Exactly solvable pieces for the SU(3) Heisenberg model on the diamond-decorated triangular lattice, J = (1, 1/3)

SU(3) spins, each with three colours, sit on the infinite triangular lattice with every bond replaced by a bonded pair of sites, each joined to both its ends. Its 2D cell has seven sites (A, B1 to B6), and B1(1,−1) is B1 shifted by (1,−1) cells. Each cell's 15 bonds form two symmetry classes:
class 1, J₁ = 1: A–B1, A–B1(1,−1), A–B2, A–B2(1,−1), A–B3, A–B3(−1,0), A–B4, A–B4(−1,0), A–B5, A–B5(0,1), A–B6, A–B6(0,1) (making a connected net)
class 2, J₂ = 1/3: B1–B2, B3–B4, B5–B6 (making dimers)
H = Σ J Pᵢⱼ counts each bond once, and Pᵢⱼ swaps two sites' colours. Bound the ground-state energy per site, e.

Decimal bounds are rounded outwards (lower ones down, upper ones up). Gaps and percentages come from the printed numbers.

Let pₖ be the mean of ⟨P⟩ over class k. The classes have 12/7 and 3/7 bonds per site, so e = (12/7)p₁ + (1/7)p₂. An operator inequality on a small piece, averaged over its symmetry copies, constrains p₁ and p₂ in any state. Minimizing e under such constraints gives a lower bound. A piece's sites are numbered as listed. The sum C of all swaps within a set equals Σ (column − row) over the boxes of its Young diagram, which has at most three rows, and subsets' diagrams combine by the Littlewood–Richardson rule. Diagrams are given by row lengths, in the order of the C terms.

Single bonds allow −1 ≤ p₁, p₂ ≤ 1, so e ≥ −13/7, with the optimum p = (−1, −1).

Stars.
(a) On the twelve-arm star {A, B1, B2, B3, B4, B5, B6, B3(−1,0), B4(−1,0), B5(0,1), B6(0,1), B1(1,−1), B2(1,−1)}, P₁₂+P₁₃+P₁₄+P₁₅+P₁₆+P₁₇+P₁₈+P₁₉+P₁,₁₀+P₁,₁₁+P₁,₁₂+P₁,₁₃ = C(1…13) − C(2…13) has minimum −2, at [6,6,1] [6,6] (C = 22, 24), [7,5,1] [7,5] (C = 24, 26), [8,4,1] [8,4] (C = 28, 30) and others, and next −1. Its twelve bonds of class 1 give 12p₁ ≥ −2, which the last optimum's −12 violates.
By p₂ ≥ −1 and (a), e = (1/7)p₂ + (1/7)(12p₁) ≥ −1/7 − 2/7 = −3/7, now at p = (−1/6, −1).

Simplices gain nothing, as p = (−1/6, −1) still satisfies the one inequality kept for these pieces: 2p₁ + p₂ ≥ −3, from equal weights on the triangle {A, B1, B2}.

Complete multipartite pieces.
(b) On the square {A, A(1,0), B3, B4} (opposite corners first), P₁₃+P₁₄+P₂₃+P₂₄ = C(1…4) − C(3,4) − C(1,2) has minimum −2, at [2,1,1] [2] [1,1] (C = −2, 1, −1) and [2,2] [2] [2] (C = 0, 1, 1), up to swapping like groups of sites, and next 0, for example at [2,1,1] [1,1] [1,1] (C = −2, −1, −1). Its four bonds of class 1 give 4p₁ ≥ −2, which the last optimum's −2/3 satisfies.
They gain nothing, as p = (−1/6, −1) still satisfies the one inequality kept for these pieces.

Pieces with weighted inner bonds.
(c) On the triangle {A, B1, B2}, 2(P₁₂+P₁₃) − P₂₃ = 2C(1…3) − 3C(2,3) has minimum −3, at [1³] [1,1] (C = −3, −1) and [2,1] [2] (C = 0, 1), and next 3, for example at [2,1] [1,1] (C = 0, −1). Its bonds 1–2, 1–3 (class 1) and 2–3 (class 2), counted with their weights, give 4p₁ − p₂ ≥ −3, which the last optimum's 1/3 satisfies.
They gain nothing, as p = (−1/6, −1) still satisfies all 11 inequalities kept for these pieces. The others aren't listed here.

Trial states give upper bounds.
A group of n sites, antisymmetrized in n colours, has P = −1 inside. Between groups of n and m sites with s colours in common, ⟨P⟩ = s/(nm).
Colour {A, B5} with 1,2, {B1, B2} with 1,3, {B3, B4} with 1,3 and {B6} with 3, and repeat in every cell. Then p₁ = (−1 + 2 × 0 + 8 × 1/4 + 1/2)/12 = 1/8 and p₂ = (2 × (−1) + 0)/3 = −2/3, so e ≤ 5/42 < 0.1191.
Colour {A, B3(−1,0), B4(−1,0)} with 1,2,3, {B1, B2} with 1,2 and {B5, B6} with 1,2, and repeat in every cell. Then p₁ = (2 × (−1) + 10 × 1/3)/12 = 1/9 and p₂ = −1, so e ≤ 1/21 < 0.0477.
Random colours have e = 13/21, and the second state gains 4/7 on that.

Each row keeps the pieces above it, except in the last column. Gaps run from the exact fractions above to the 1/21 of the second state, relative to that gain.
pieces added | inequalities kept for these pieces (the strongest for each left side) | e ≥ | gap | e ≥ from these and single bonds
single bonds | 4 | −1.8572 | 333% | −1.8572
stars | 3 | −0.4286 | 83% | −0.4286
simplices | 1 | −0.4286 | 83% | −1.8572
complete multipartite pieces | 1 | −0.4286 | 83% | −1.0000
pieces with weighted inner bonds | 11 | −0.4286 | 83% | −1.0953
The last column also rests on:
  8p₁ + p₂ ≥ −5, from weights 3 (2–3, 2–4) and 1 (1–2, 1–3, 1–4) on the braced square {B1, B2, A, A(−1,1)}
  for complete multipartite pieces, e = (1/7)p₂ + (3/7)(4p₁) ≥ −1/7 − 6/7 = −1
  for pieces with weighted inner bonds, e = (1/21)(4p₁ − p₂) + (4/21)(8p₁ + p₂) ≥ −1/7 − 20/21 = −23/21
Of the inequalities kept in all rows together, eleven aren't printed above, as no bound in the table needs them.

So −0.4286 ≤ e ≤ 0.0477. The second state leaves slack 0 in p₂ ≥ −1 and 10/3 in (a). Multiplied by 1/7 and 1/7, that is 0% and 100% of the gap of 10/21. With e ≤ 1/21, single bonds and the lettered inequalities force −0.167 ≤ p₁ ≤ 0.112.

With unweighted pieces alone, the bound depends on the number of colours as follows:
colours | inequalities that decide | e ≥
2 | 12p₁ ≥ −1 (twelve-arm star); 2p₁ + p₂ ≥ 0 (triangle) | −5/42
3 | p₂ ≥ −1 (bond); 12p₁ ≥ −2 (twelve-arm star) | −3/7
4 | p₂ ≥ −1 (bond); 12p₁ ≥ −3 (twelve-arm star) | −4/7
5 | p₂ ≥ −1 (bond); 12p₁ ≥ −4 (twelve-arm star) | −5/7
6 | p₂ ≥ −1 (bond); 12p₁ ≥ −5 (twelve-arm star) | −6/7
8 | p₂ ≥ −1 (bond); 12p₁ ≥ −7 (twelve-arm star) | −8/7